A one-dimensional cluster A₄B₂ with contact forces

The real line holds four bosons A of mass 2 and two bosons B of mass 3. H = Σpᵢ²/2mᵢ + Σgᵢⱼδ(xᵢ − xⱼ) over 15 pairs (ħ = 1), where g(AA) = −4, g(AB) = −3 and g(BB) = 2. Is A₄B₂ stable, and where is the bottom E of its spectrum?

Decimal bounds, including those on the margin of stability, are rounded outwards (lower ones down, upper ones up). Percentages come from the printed bounds.

A pair of reduced mass μ has the cusp exp(−κ|x|), with κ = −μg: κ(AA) = 4 × 1 = 4, κ(AB) = 3 × 6/5 = 18/5 and κ(BB) = −2 × 3/2 = −3. So A₂ is bound at −½ × 4 × 4 = −8 and AB is bound at −½ × 18/5 × 3 = −27/5.

Hall–Post: the internal kinetic energy is the sum of the pairs' relative ones with weights (mᵢ + mⱼ)/14, and each weight divides that pair's energy. Dropping the BB repulsion leaves E ≥ −6 × 8/(2/7) − 8 × (27/5)/(5/14) = −7224/25 = −288.9600.

Barta: E is at least the least Hψ/ψ of any positive ψ. The product ψ of the 15 cusps cancels every δ, and decays in each gap at the rate a = Σκ of the pairs spanning it. With vᵢ = −∂ᵢ ln ψ/mᵢ, the nine orderings up to reflection have
ordering | a | v | Hψ/ψ = −Σ½mv² | probability, rounded to sum to 1
AAAABB | 96/5, 152/5, 168/5, 144/5, 57/5 | −48/5, −28/5, −8/5, 12/5, 29/5, 19/5 | −5099/25 | 0.1009
AAABAB | 96/5, 152/5, 168/5, 117/5, 57/5 | −48/5, −28/5, −8/5, 17/5, 6, 19/5 | −5027/25 | 0.1242
AAABBA | 96/5, 152/5, 168/5, 117/5, 96/5 | −48/5, −28/5, −8/5, 17/5, 7/5, 48/5 | −5963/25 | 0.0738
AABAAB | 96/5, 152/5, 137/5, 117/5, 57/5 | −48/5, −28/5, 1, 2, 6, 19/5 | −4667/25 | 0.1524
AABABA | 96/5, 152/5, 137/5, 117/5, 96/5 | −48/5, −28/5, 1, 2, 7/5, 48/5 | −5603/25 | 0.0905
AABBAA | 96/5, 152/5, 137/5, 152/5, 96/5 | −48/5, −28/5, 1, −1, 28/5, 48/5 | −6251/25 | 0.0348
ABAAAB | 96/5, 117/5, 137/5, 117/5, 57/5 | −48/5, −7/5, −2, 2, 6, 19/5 | −4019/25 | 0.1979
ABAABA | 96/5, 117/5, 137/5, 117/5, 96/5 | −48/5, −7/5, −2, 2, 7/5, 48/5 | −991/5 | 0.0588
BAAAAB | 57/5, 117/5, 137/5, 117/5, 57/5 | −19/5, −6, −2, 2, 6, 19/5 | −3083/25 | 0.1667
The least value, in AABBAA, proves E ≥ −6251/25 = −250.0400. The probabilities go as 1/Πa, halved for AABBAA, ABAABA and BAAAAB with no separate mirror image, and averaging with their unrounded values gives E ≤ −184.6160.

The v need not be a gradient. Squaring ∂ᵢ + mᵢvᵢ proves E ≥ −max Σ½mv² whenever the separation speeds of two neighbours, before and after their exchange, add up to at least −2g: 8 for AA, 6 for AB and −4 for BB. The optimum rounds to this, with v reversed and negated in mirror images.
ordering | v | Σ½mv²
AAAABB | −9.42, −5.42, −1.42, 2.58, 5.56, 3.56 | 192.1664
AAABAB | −9.4, −5.4, −1.4, 2.43, 5.45, 4.76 | 192.02625
AAABBA | −9.03, −5.03, −1.03, 3.35, 1.35, 8.04 | 192.1118
AABAAB | −9.3, −5.3, −0.48, 1.69, 5.69, 5.28 | 191.9754
AABABA | −9.03, −5.03, 0.18, 1.8, 2.22, 8.63 | 191.9999
AABBAA | −8.58, −4.58, 1, −1, 4.58, 8.58 | 192.1856
ABAAAB | −9.2, −3.31, −2.13, 1.87, 5.87, 5.69 | 192.129
ABAABA | −8.97, −2.79, −2, 2, 2.79, 8.97 | 192.2741
BAAAAB | −6.11, −6, −2, 2, 6, 6.11 | 191.9963
In ABAAAB, for instance, AB has 5.89 + 0.11 = 6 with BAAAAB, BA has 1.18 + 4.82 = 6 with AABAAB, AA has 2 × 4 = 8 and AB has −0.18 + 6.18 = 6 with ABAABA. Hence E ≥ −192.2741.

For an upper bound, let the rate in a gap depend freely on the two groups that it separates: a = 18.4 for A–A₃B₂, 14.8 for B–A₄B, 29.4 for A₂–A₂B₂, 25.9 for AB–A₃B, 29.4 for B₂–A₄, 33.1 for A₃–AB₂ and 29.5 for A₂B–A₂B.
ordering | probability, rounded to sum to 1 | v | Σ½mv² | contacts Σga
AAAABB | 0.1146 | −9.2, −5.5, −1.85, 1.85, 73/15, 74/15 | 193.8 | −73.6 − 117.6 − 132.4 − 88.2 + 29.6 = −382.2
AAABAB | 0.1301 | −9.2, −5.5, −1.85, 2.4, 5.55, 74/15 | 194.3 | −73.6 − 117.6 − 99.3 − 77.7 − 44.4 = −412.6
AAABBA | 0.1047 | −9.2, −5.5, −1.85, 2.4, 2.5, 9.2 | 221.0 | −73.6 − 117.6 − 99.3 + 51.8 − 55.2 = −293.9
AABAAB | 0.1460 | −9.2, −5.5, −1/30, 1.8, 5.55, 74/15 | 185.4 | −73.6 − 88.2 − 88.5 − 103.6 − 44.4 = −398.3
AABABA | 0.1175 | −9.2, −5.5, −1/30, 1.8, 2.5, 9.2 | 212.1 | −73.6 − 88.2 − 88.5 − 77.7 − 55.2 = −383.2
AABBAA | 0.0517 | −9.2, −5.5, −1/30, 1/30, 5.5, 9.2 | 229.8 | −73.6 − 88.2 + 59 − 88.2 − 73.6 = −264.6
ABAAAB | 0.1657 | −9.2, −2.5, −1.8, 1.8, 5.55, 74/15 | 167.8 | −55.2 − 77.7 − 118 − 103.6 − 44.4 = −398.9
ABAABA | 0.0667 | −9.2, −2.5, −1.8, 1.8, 2.5, 9.2 | 194.5 | −55.2 − 77.7 − 118 − 77.7 − 55.2 = −383.8
BAAAAB | 0.1030 | −74/15, −5.55, −1.8, 1.8, 5.55, 74/15 | 141.1 | −44.4 − 103.6 − 118 − 103.6 − 44.4 = −414
The unrounded entries give E ≤ −189.6443, and sums of 3, 8 and 24 such functions, which lack in–out correlation between identical particles, give −190.2144, −190.4213 and −190.5788 (1.2 s).

Against E ≤ −190.5788, relative gaps are 52% for Hall–Post, 31% for Barta and 0.79% for the unrounded v, whose bound is −192.0828 (30 ms). Dropping the BB repulsion lowers that to −203.932. Uncertified, the optimum's multipliers (and the trial state) give probability 0.147 (0.159) to ABAAAB, 0.142 (0.147) to AABAAB and 0.134 (0.135) to AAABAB, the trial state's three likeliest orderings, while ⟨δ⟩ is 8.51 (8.45) for AA, 7.92 (7.89) for AB and 5.11 (5.59) for BB.

The same bound on the fragments gives thresholds of at least −139.0775 for B + A₄B, at least −97.3131 for A + A₃B₂, −80 for B₂ + A₄, at least −72.3481 for AB + A₃B, at least −50.1092 for A₂B + A₂B, at least −47.2803 for A₂ + A₂B₂ and at least −42.3131 for A₃ + AB₂. So A₄B₂ is stable, by at least 51.5013, or about 27% of |E|.